A ladder of bounds on the lowest ¹Σ⁺, ³Σ⁺ and ³Π levels of LiH₂³⁺ (line, R = 2.5 bohr)

Two electrons move in the continuum around fixed nuclei: Li, H(1) and H(2) lie on a line in that order, with spacing R, where R = 2.5. In atomic units Ĥ = h₁ + h₂ + 1/r₁₂, with h = −∇²/2 − 3/r_Li − 1/r_H(1) − 1/r_H(2). Energies omit the nuclear repulsion, 1/2.5 + 3/2.5 + 3/5 = 2.2. The point group is C∞v, of whose rotations about the z axis only multiples of 45° are used to sort the states. In each of the sectors ¹Σ⁺ (totally symmetric), ³Σ⁺ and ³Π (transforming like x), the levels are E₀ ≤ E₁ ≤ …, with each multiplet counted once. Enclose E₀.

Bounds are rounded outwards (lower ones and ρ down, upper ones up). Percentage gaps come from the printed numbers.

The simplest bound unites the centres. With the hydrogen-like g_A = −∇²/2 − 5/r_A, h = (3/5)g_Li + (1/5)g_H(1) + (1/5)g_H(2), so dropping the repulsion and filling each g's shells gives at least −25 for singlets (1s²) and −15.625 for triplets (1s 2s). The states of h below −0.537 are counted by the eigenvalues above 1 of its Birman–Schwinger kernel. Expanding that in 1950 Sturmians, with a bound on the rest, shows that eigenvalue number 34 is at most 0.984, so there are only 33: 11×σ + 7×π + 3×δ + φ. Gaussian orbitals |i⟩ approximate those, and 5×σ + 2×π more allow for correlation. Bounds on their residuals prove h ≥ Σ eᵢ|i⟩⟨i| − 0.537(1 − P), where P projects on all 42. These are the main ones used below, with their radius about the centre of charge, their mean inverse distance from each kind of centre (which shows where they sit) and their e:

orbital | √⟨r²⟩ | ⟨1/r_Li⟩ | ⟨1/r_H(1)⟩ | ⟨1/r_H(2)⟩ | e
1σ | 1.60 | 3.00 | 0.40 | 0.20 | −5.109
2σ | 1.50 | 0.57 | 1.01 | 0.34 | −2.141
1π | 2.15 | 0.76 | 0.40 | 0.21 | −1.702
3σ | 2.75 | 0.46 | 0.57 | 0.69 | −1.596
4σ | 2.9 | 0.78 | 0.30 | 0.18 | −1.577
5σ | 3.1 | 0.42 | 0.67 | 0.71 | −1.292
2π | 2.8 | 0.39 | 0.47 | 0.31 | −1.168
3π | 4.2 | 0.36 | 0.27 | 0.18 | −0.894
4π | 4.0 | 0.30 | 0.32 | 0.35 | −0.829

¹Σ⁺ has 16·17/2 (σ⊗σ) + 9·10/2 (π⊗π) + 3·4/2 (δ⊗δ) + 1·2/2 (φ⊗φ) = 188 configurations. ³Σ⁺ has 16·15/2 (σ⊗σ) + 9·8/2 (π⊗π) + 3·2/2 (δ⊗δ) = 159 configurations. ³Π has 16·9 (σ⊗π) + 9·3 (π⊗δ) + 3·1 (δ⊗φ) = 174 configurations. Without repulsion a configuration has its bare energy, the sum of its e. A state with an electron outside P is only known to lie above −5.109 − 0.537 = −5.646, a ceiling on every bound from these orbitals. Bazley's projection restores part of the repulsion: by Cauchy–Schwarz, 1/r₁₂ is at least the operator that is (Q r₁₂ Q)⁻¹ on a set Q of configurations and 0 elsewhere, so that replacement lowers every level.

Alone in Q, a configuration is lifted by 1/⟨r₁₂⟩, which is less than its true ⟨1/r₁₂⟩, while the others stay at their bare energies. The lowest few are:

sector | configuration | bare | ⟨r₁₂⟩ | bare + 1/⟨r₁₂⟩ | ⟨1/r₁₂⟩
¹Σ⁺ | (1σ)² | −5.109 − 5.109 = −10.218 | 0.7288 | −8.85 | 1.88
¹Σ⁺ | 1σ 2σ | −5.109 − 2.141 = −7.250 | 2.261 | −6.81 | 0.571
¹Σ⁺ | 1σ 3σ | −5.109 − 1.596 = −6.705 | 3.421 | −6.41 | 0.467
¹Σ⁺ | 1σ 4σ | −5.109 − 1.577 = −6.686 | 1.908 | −6.16 | 0.742
³Σ⁺ | 1σ 2σ | −5.109 − 2.141 = −7.250 | 2.298 | −6.81 | 0.513
³Σ⁺ | 1σ 3σ | −5.109 − 1.596 = −6.705 | 3.458 | −6.42 | 0.413
³Σ⁺ | 1σ 4σ | −5.109 − 1.577 = −6.686 | 1.956 | −6.17 | 0.613
³Σ⁺ | 1σ 5σ | −5.109 − 1.292 = −6.401 | 3.681 | −6.13 | 0.386
³Π | 1σ 1π | −5.109 − 1.702 = −6.811 | 1.774 | −6.25 | 0.683
³Π | 1σ 2π | −5.109 − 1.168 = −6.277 | 3.262 | −5.97 | 0.375
³Π | 1σ 3π | −5.109 − 0.894 = −6.003 | 3.605 | −5.73 | 0.348
³Π | 1σ 4π | −5.109 − 0.829 = −5.938 | 4.454 | −5.71 | 0.290

With Q made of all configurations of the lowest orbitals (28 s in all), each sector's first two levels are bounded as follows:

orbitals | size of Q in ¹Σ⁺ | E₀ ≥ | E₁ ≥ | size of Q in ³Σ⁺ | E₀ ≥ | E₁ ≥ | size of Q in ³Π | E₀ ≥ | E₁ ≥
1 | 1 | −8.846 | −7.250 | 0 | −7.250 | −6.705 | 0 | −6.811 | −6.277
2 | 3 | −8.838 | −6.802 | 1 | −6.815 | −6.705 | 0 | −6.811 | −6.277
4 | 4 | −8.835 | −6.801 | 1 | −6.815 | −6.705 | 2 | −6.277 | −6.247
5 | 7 | −8.831 | −6.793 | 3 | −6.808 | −6.686 | 3 | −6.277 | −6.247
7 | 16 | −8.803 | −6.791 | 10 | −6.805 | −6.385 | 5 | −6.277 | −6.244
12 | 25 | −8.797 | −6.786 | 16 | −6.801 | −6.382 | 14 | −6.244 | −6.003
18 | 47 | −8.790 | −6.785 | 34 | −6.800 | −6.381 | 36 | −6.236 | −5.944
33 | 101 | −8.786 | −6.784 | 79 | −6.799 | −6.380 | 101 | −6.233 | −5.941
37 | 134 | −8.724 | −6.779 | 109 | −6.795 | −6.377 | 131 | −6.224 | −5.934
42 | 188 | −8.642 | −6.772 | 159 | −6.791 | −6.374 | 174 | −6.216 | −5.933

For a normalized ψ of K symmetrized correlated Gaussians, λ = ⟨Ĥ⟩ is an upper bound and r = (Ĥ − λ)ψ is the residual. If λ < ρ ≤ E₁, then (Ĥ − E₀)(Ĥ − ρ) ≥ 0, which gives Temple's E₀ ≥ λ − ‖r‖²/(ρ − λ). Even with half its kinetic energy, h is certified to stay above −10.9. So with T the electrons' kinetic energy and any s > 0, Ĥ + c ≥ (T + s)/2 for c = 21.8 + s/2. Dividing the product by Ĥ + c discounts the residual's short wavelengths, and gives the weighted bound E₀ ≥ λ − μ(ρ + c)/(ρ − λ) for a certified μ ≥ 2⟨r|(T + s)⁻¹|r⟩. Both norms are rounded up far enough to cover the rounding of λ.

¹Σ⁺ has ρ = −6.772, s = 5 and c = 24.3:

K | λ | ‖r‖² | μ | Temple's bound | weighted bound | seconds
2 | −8.292 | 35.9 | 0.395 | −32.0 | −12.847 | 0.04
4 | −8.438 | 23.0 | 0.107 | −22.3 | −9.564 | 0.07
8 | −8.477 | 12.3 | 0.0155 | −15.70 | −8.637 | 0.1
16 | −8.4837 | 5.43 | 0.00175 | −11.66 | −8.5017 | 0.3
32 | −8.48440 | 1.83 | 0.000165 | −9.56 | −8.48609 | 0.7
64 | −8.484470 | 0.632 | 1.08×10⁻⁵ | −8.854 | −8.484581 | 2.2
128 | −8.48447445 | 0.380 | 8.23×10⁻⁷ | −8.707 | −8.48448288 | 8.3

In the last row ρ − λ = 1.71247445, so the weighted bound subtracts 8.23×10⁻⁷·17.528/1.71247445 ≤ 0.00000843.

³Σ⁺ has ρ = −6.374, s = 5 and c = 24.3:

K | λ | ‖r‖² | μ | Temple's bound | weighted bound | seconds
4 | −6.708 | 16.9 | 0.0965 | −57.4 | −11.888 | 0.07
8 | −6.748 | 8.66 | 0.0341 | −30.0 | −8.383 | 0.2
16 | −6.771 | 7.37 | 0.0142 | −25.4 | −7.413 | 0.4
32 | −6.778 | 2.82 | 0.00235 | −13.76 | −6.883 | 0.8
64 | −6.7798 | 1.30 | 0.000256 | −9.99 | −6.7912 | 2.4
128 | −6.779925 | 0.498 | 1.89×10⁻⁵ | −8.01 | −6.780760 | 7.8
256 | −6.779931 | 0.309 | 2.60×10⁻⁶ | −7.542 | −6.780046 | 30

In the last row ρ − λ = 0.405931, so the weighted bound subtracts 2.60×10⁻⁶·17.926/0.405931 ≤ 0.000115.

³Π has ρ = −5.933, s = 5 and c = 24.3 (its Gaussians also reach ³Φ, which Bazley's bound puts above −5.646):

K | λ | ‖r‖² | μ | Temple's bound | weighted bound | seconds
4 | −6.142 | 16.5 | 0.0874 | −85.1 | −13.823 | 0.1
8 | −6.183 | 8.91 | 0.0212 | −41.9 | −7.741 | 0.3
16 | −6.196 | 5.74 | 0.00577 | −28.1 | −6.599 | 0.6
32 | −6.1992 | 2.44 | 0.000809 | −15.37 | −6.2551 | 1.6
64 | −6.19965 | 0.915 | 0.000111 | −9.64 | −6.20730 | 4.5
128 | −6.19970 | 0.499 | 2.37×10⁻⁵ | −8.08 | −6.20134 | 11
256 | −6.199707 | 0.424 | 7.35×10⁻⁶ | −7.79 | −6.200214 | 37

In the last row ρ − λ = 0.266707, so the weighted bound subtracts 7.35×10⁻⁶·18.367/0.266707 ≤ 0.000507.

Here are the lower bounds together. In brackets is each one's gap to the best upper bound, relative to the ionization energy (the ion's ground energy, from a separate trial function, less this level's upper bound: −5.101 + 8.484 = 3.383 for ¹Σ⁺, −5.101 + 6.779 = 1.678 for ³Σ⁺, −5.101 + 6.199 = 1.098 for ³Π).

method | ¹Σ⁺ | ³Σ⁺ | ³Π
united centres | −25 (488%) | −15.625 (527%) | −15.625 (858%)
bare | −10.218 (51%) | −7.250 (28%) | −6.811 (56%)
Bazley, one configuration | −8.846 (11%) | −6.815 (2.1%) | −6.277 (7.0%)
Bazley, 42 orbitals | −8.642 (4.7%) | −6.791 (0.66%) | −6.216 (1.5%)
Temple | −8.707 (6.6%) | −7.542 (45%) | −7.79 (145%)
weighted | −8.48448288 (0.00025%) | −6.780046 (0.0069%) | −6.200214 (0.046%)
E₀ ∈ | [−8.48448288, −8.48447445] | [−6.780046, −6.779931] | [−6.200214, −6.199707]

³Σ⁺ − ¹Σ⁺ is in [1.70442845, 1.70455188], and the first row whose bound on ³Σ⁺ proves that order is "bare". ³Π − ¹Σ⁺ is in [2.28426045, 2.28477588], and the first row whose bound on ³Π proves that order is "bare". Adding 2.2 for the centres puts ¹Σ⁺ above −6.285, at least 0.937 above separated ground-state Li⁺ + H⁺ + H⁺ (at most −(3 − 5/16)² ≤ −7.222, by a screened 1s² trial function). Adding 2.2 for the centres puts ³Σ⁺ above −4.581, at least 0.419 above separated ground-state Li²⁺ + H + H⁺ (−9/2 − 1/2 = −5). The lowest triplet is ³Σ⁺, as the same methods give ³Π ≥ −6.200214, ³Δ ≥ −5.764 and at least −5.646 in every other sector. The last trial functions have these means, which are not bounds (Σ runs over the electrons, and equivalent centres are averaged):

state | kinetic energy | r₁₂ | 1/r₁₂ | Σ1/r_Li | Σ1/r_H(1) | Σ1/r_H(2)
¹Σ⁺ | 7.264 | 0.865 | 1.564 | 5.368 | 0.808 | 0.402
³Σ⁺ | 5.210 | 2.76 | 0.416 | 3.437 | 1.476 | 0.618
³Π | 5.113 | 2.37 | 0.516 | 3.527 | 0.817 | 0.430